A four-state model of the occupation of 1bg in trans-diazene, bounded by hand

trans-Diazene, HNNH, is a chain H–N–N–H with dihedral angle τ (0° is cis), with its middle bond along z, lying in the yz plane when planar. It has N–H = 1.04 Å, N–N = 1.24 Å, ∠HNN = 107° and τ = 180°. Take the Coulomb Hamiltonian Ĥ of 8 electrons (8 more are frozen) in 8 orbitals: 3ag² 3bu² 1au² 4ag² of Hartree–Fock (RHF) in cc-pVDZ, and the 4 virtual combinations closest to the STO-3G space. A is the occupation of 1bg, the number of electrons in that orbital.

Keep only the RHF determinant Φ and the normalized parts 1au² → 1bg² of ĤΦ, 3ag 1au → 1bg 5bu of ĤΦ and 1au 4ag → 1bg 5bu of ĤΦ. In that order, rounding defines a finite model. With rows separated by semicolons, the energy above Φ's, in 0.01 Eh, is
H = [0, 17, 19, 9; 17, 74, 19, 8; 19, 19, 164, 2; 9, 8, 2, 129],
and A = 0.1B, with
B = [0, 0, 0, 0; 0, 20, 0, 0; 0, 0, 10, 0; 0, 0, 0, 10].
Enclose ⟨B⟩ in the lowest eigenvector ψ of H, whose eigenvalue is E₀. Bounds are rounded outwards.

The bounds on s² and 2sΔ, and the second proof's energy U, are rounded up before they are used. Widths and the percentage come from the printed numbers.

Without its first row and column, H has Gershgorin discs that start at 74 − 19 − 8 = 47, 164 − 19 − 2 = 143 and 129 − 8 − 2 = 119. By interlacing, its second eigenvalue is at least β = 47. The discs of B give 0 ≤ B ≤ 20. A trial vector with mean energy U and variance σ² is within an angle of ψ whose sine s obeys s² ≤ σ²/(σ² + (β − U)²). If B has mean b and variance Δ² in it, splitting ψ along and across it gives b − 2sΔ − s²(b − 0) ≤ ⟨B⟩ ≤ b + 2sΔ + s²(20 − b).

Φ itself has U = b = 0, σ² = 17² + 19² + 9² = 731 and Δ² = 0. So s² ≤ 731/(731 + 47²) ≈ 0.249, 2sΔ ≤ 0, and ⟨B⟩ lies in [0.0, 5.0].

First-order perturbation theory gives (1, −17/74, −19/164, −9/129), and 20 times that rounds to v = (20, −5, −2, −1). Then v·v = 430, Hv = (−132, −76, −45, 7) and Bv = (0, −100, −20, −10), so U = −2177/430 ≈ −5.0628, σ² = 25274/430 − U² ≈ 33.145, b = 550/430 ≈ 1.279 and Δ² = 10500/430 − b² ≈ 22.78. So s² ≤ 33.145/(33.145 + 52.063²) ≈ 0.0121, 2sΔ ≤ 1.06, and ⟨B⟩ lies in [0.2, 2.6].

Correcting each entry but the first by its residual over H_ii − U gives (20, −5 + 101.3/79.1, −2 + 55.1/169.1, −1 − 1.9/134.1), and 5 times that rounds to v = (100, −19, −8, −5). Then v·v = 10450, Hv = (−520, 102, 217, 87) and Bv = (0, −380, −80, −50), so U = −56109/10450 ≈ −5.36928, σ² = 335462/10450 − U² ≈ 3.2724, b = 8110/10450 ≈ 0.776 and Δ² = 153300/10450 − b² ≈ 14.07. So s² ≤ 3.2724/(3.2724 + 52.369²) ≈ 0.00120, 2sΔ ≤ 0.260, and ⟨B⟩ lies in [0.51, 1.06].

A second proof needs no gap. If H + λB − L is positive, its mean in ψ gives λ⟨B⟩ ≥ L − E₀ ≥ L − U, with U = −5.369 from the last v. Each L is just under the lowest eigenvalue of H + λB, found numerically, at the best of 12 round λ of each sign. For λ = 0.5 and L = −5.038 that matrix is [5.038, 17, 19, 9; 17, 89.038, 19, 8; 19, 19, 174.038, 2; 9, 8, 2, 139.038]. Eliminating from the last row up, exactly but shown rounded, leaves [4.4554, 16.4822, 18.8705; 16.4822, 88.5777, 18.8849; 18.8705, 18.8849, 174.0092], then [2.409, 14.4342; 14.4342, 86.5281], and finally 2.409 − 14.4342²/86.5281 ≈ 0.001. All pivots are positive, so ⟨B⟩ ≥ (−5.038 + 5.369)/0.5 = 0.662.

For λ = −0.5 and L = −5.822 that matrix is [5.822, 17, 19, 9; 17, 69.822, 19, 8; 19, 19, 164.822, 2; 9, 8, 2, 129.822]. Eliminating from the last row up, exactly but shown rounded, leaves [5.1981, 16.4454, 18.8613; 16.4454, 69.329, 18.8768; 18.8613, 18.8768, 164.7912], then [3.0393, 14.2848; 14.2848, 67.1667], and finally 3.0393 − 14.2848²/67.1667 ≈ 0.001. All pivots are positive, so ⟨B⟩ ≤ (−5.822 + 5.369)/(−0.5) = 0.906.

The second proof's interval is 2.3 times narrower than the first proof's best. Together they put ⟨B⟩ in [0.662, 0.906], and this model's ⟨A⟩ in [0.0662, 0.0906]. Diagonalization (uncertified) gives E₀ = −5.389, a second eigenvalue of 71.0 against β = 47, and ⟨B⟩ = 0.775, of whose size the width is 31%. With all ¹Ag states of these orbitals, ⟨A⟩ would be 0.08; the bounds cover neither the truncation nor the rounding.